O(5) quantum rotors on the body-centred cubic lattice

Each site of the infinite body-centred cubic lattice has a unit vector n with 5 components, whose squared angular momentum L² has levels l(l + 3). A site has 8 neighbours.
H = ½ Σ L_i² − Σ_⟨ij⟩ n_i·n_j.
Bound the ground-state energy per site, e.

Bounds are rounded outwards (lower ones down, upper ones up). Gaps come from the printed bounds.

Write the coupling as −4n·γn, where the matrix γ has 1/8 on bonds. Then −1 ≤ γ ≤ 1, and dropping L² gives e ≥ −4. Next give each bond the share |γ_ij| of its ends' kinetic energy. Its ground state is rotation invariant, and there it is |γ_ij| times the pendulum L² − 8 cos θ, with cos θ = n_i·n_j, which is tridiagonal on the zonal harmonics C_l, since cos θ C_l = ((l + 3)C_(l+1) + l C_(l−1))/(2l + 3). Its off-diagonal entries are negative, so putting any positive numbers in place of the C_l bounds it by the least ratio of a row's value to its C_l. Successive ratios C_l/C_(l−1) = 0.308, 0.196, 0.135, 0.115, 1, 1, … give at least −2.465. The shares add up to ½ per site, so e ≥ −1.233.

Completing a square gives L_i² ≥ div F_i − F_i² for any tangent field F_i. For a matrix B = b(γ), let F_i be the part of (Bn)_i tangent to the sphere, and s = n_i·(Bn)_i. Then L_i² ≥ 4(B_ii − s) + s² − (Bn)_i², and s² − 4s ≥ −4. What is left of H is a quadratic form in unit vectors, which its extreme eigenvalue bounds, so
e ≥ 2 tr b − 2 − ½ max(b² + 8γ),
with the trace taken per site and the maximum over −1 ≤ γ ≤ 1. Closed walks give tr γ² = 8/8² = 1/8, tr γ⁴ = 216/8⁴ and tr γ⁶ = 8000/8⁶, while tr γ = tr γ³ = tr γ⁵ = 0.
b = 2.76 − 1.45γ has tr b = 2.76 and b² + 8γ = 7.6176 − 0.004γ + 2.1025γ² ≤ 9.725, so e ≥ −1.343.
b = 2.87 − 1.52γ − 0.82γ² has tr b = 2.7675 and b² + 8γ = 8.2369 − 0.7248γ − 2.3964γ² + 2.4928γ³ + 0.6724γ⁴ ≤ 8.286, so e ≥ −0.608.
b = 2.85 − 1.4γ − 0.67γ² − 0.43γ³ has tr b = 2.76625 and b² + 8γ = 8.1225 + 0.02γ − 1.859γ² − 0.575γ³ + 1.6529γ⁴ + 0.5762γ⁵ + 0.1849γ⁶ ≤ 8.123, so e ≥ −0.529.
The spherical model's b = √(8 − 8γ) has tr b ≥ 2.7746 by Gauss quadrature, so e ≥ −0.451, which is the spin-wave energy less 2.

From above, independent rotors with |ψ|² = exp(κ cos θ) have ⟨cos θ⟩ = m(κ) = I_(5/2)(κ)/I_(3/2)(κ) and energy ½κm − 4m². At κ = 3.2, m = 0.5100 and e ≤ −0.224. If |ψ|² is the distribution of the directions of correlated Gaussian vectors, the bound is only −0.218.

The table collects the lower bounds, by the degree of b. Gaps to −0.224 are relative to the best trial state's |e|, 0.224.
method | e ≥ | gap | seconds
single bonds | −1.233 | 450% | –
degree 1 | −1.343 | 500% | 0.004
degree 2 | −0.608 | 171% | 0.008
degree 3 | −0.529 | 136% | 0.01
degree 5 | −0.474 | 112% | 0.02
degree 8 | −0.456 | 104% | 0.06
square root | −0.451 | 101% | 0.1
So −0.451 ≤ e ≤ −0.224. Second-order perturbation theory gives −(4 × 1)/20 ≈ −0.200, above a trial state. Spin waves give −4 + 2 × 2.775 ≈ 1.55, above a trial state.

With N components, the coupling scaled as N(N − 1), and the better lower bound's gap relative to the size of the upper bound:
N | factor | e ≥ (bonds) | e ≥ (square root) | e ≤ | state | gap
2 | 0.1 | −0.131 | −0.087 | −0.030 | product | 190%
3 | 0.3 | −0.381 | −0.181 | −0.077 | product | 135%
9 | 3.6 | −4.34 | −1.35 | −0.90 | Gaussian | 50%
16 | 12 | −14.31 | −4.04 | −3.22 | Gaussian | 25%
32 | 49.6 | −58.68 | −15.65 | −13.97 | Gaussian | 12%